Effective mass along ∇z from the ground state's density, in a tetragonal lattice with space group P4/mmm

In the infinite continuum, H = −∇² + (∇²√ρ)/√ρ has ground state √ρ, where

ρ = 1 + 0.08 C₁ + 0.35 C₂
C₁ = cos x + cos y
C₂ = cos x cos z + cos y cos z

The coordinates are the phases of the reciprocal basis vectors, in which ∇² = ∂x² + ∂y² + 0.75∂z². For small k along ∇z the lowest band is φ|k|². Bound φ = m/m*, which is also a mean-field condensate's superfluid fraction at this density.

Bounds are rounded outwards (lower ones down, upper ones up). Percentages come from the printed numbers.

For periodic u, the state √ρ exp(iκ(z + u)) has energy κ²J, where J = ⟨ρ|∇(z + u)|²⟩ is a mean over the cell. The best u is exact to order κ², so φ = min J/0.75. Term by term, 0.14 ≤ ρ ≤ 1.86, so φ ≥ 0.14. By Cauchy–Schwarz, any conserved current also gives a lower bound. A uniform one gives φ ≥ 1/⟨1/ρ⟩ ≥ 0.90, and straight streamlines (Leggett) the mean of each line's harmonic mean, φ ≥ 0.93. At fixed z, ρ averages to 1, so no u(z) improves on φ ≤ 1.

Any u has a residual r = ∇·ρ∇(z + u), and correcting it would lower J by exactly ⟨r (−∇·ρ∇)⁻¹ r⟩. Replacing ρ there by its extremes puts the minimum between J − R/0.14 and J − R/1.86, where R = ⟨r (−∇²)⁻¹ r⟩. These seven waves are needed, with −∇²f = tf:

wave | t | mean square
f₁ = cos x sin z + cos y sin z | 1.75 | 1/2
f₂ = sin z | 0.75 | 1/2
f₃ = cos x cos y sin z | 2.75 | 1/8
f₄ = sin 2z | 3 | 1/2
f₅ = cos 2x sin z + cos 2y sin z | 4.75 | 1/2
f₆ = cos x cos y sin 2z | 5 | 1/8
f₇ = cos 2x sin 2z + cos 2y sin 2z | 7 | 1/2

∇z·∇C₁ = 0 and ∇z·∇C₂ = −0.75 f₁. So u = 0 has r = −0.2625 f₁ and R = 0.2625²×(1/2)/1.75 ≈ 0.01969, giving 0.812 ≤ φ ≤ 0.986, which gains nothing from below. Next vary u in f₁.

−∇·(C₁∇f₁) = (3/4) f₂ + (7/2) f₃ + (11/8) f₅
−∇·(C₂∇f₁) = (3/4) f₄ + (5/2) f₆ + (7/8) f₇

With coefficient c₁, J = 0.75 + 0.2625 c₁ + 0.875 c₁². Near its minimum, u = −0.15 f₁ has J ≈ 0.73031 and
r = 0.009 f₂ + 0.042 f₃ + 0.039375 f₄ + 0.0165 f₅ + 0.13125 f₆ + 0.0459375 f₇.
Then R ≈ 0.00100 (its largest parts being 43% from f₆, 26% from f₄ and 15% from f₇), so 0.9642 ≤ φ ≤ 0.9731. The best u has the symmetry of ∇z·∇ρ, and all such waves up to a cutoff give:

symmetrized waves in u | J/0.75 ≤ | φ ≥ | φ ≤ | width/(1 − φ) | time
2 with t ≤ 1.75 | 0.9737 | 0.9645 | 0.9730 | 30% | 1 ms
5 with t ≤ 4 | 0.9732 | 0.9668 | 0.9728 | 21% | 11 ms
11 with t ≤ 7.75 | 0.97218 | 0.97169 | 0.97215 | 1.6% | 1 ms
25 with t ≤ 14 | 0.972088 | 0.971997 | 0.972081 | 0.30% | 5 ms
57 with t ≤ 26.75 | 0.9720666 | 0.9720586 | 0.9720660 | 0.026% | 2 ms
127 with t ≤ 47.75 | 0.97206450 | 0.97206407 | 0.97206447 | 0.0014% | 8 ms

So 1.02873835 ≤ m*/m ≤ 1.02873878. Second order in ρ − 1 gives 1 − 0.01969/0.75, which is provably too high, by about 6.0% of 1 − φ. Along ∇x, φ lies in [0.9780, 0.9781], so that direction is lighter.

Changing the modulation gives:

ρ | second order | certified φ
1 + 0.04 C₁ + 0.175 C₂ | 0.9934 | [0.9933, 0.9934]
1 + 0.35 C₂ | 0.9738 | [0.9724, 0.9725]
1 + 0.08 C₁ | 1 | 1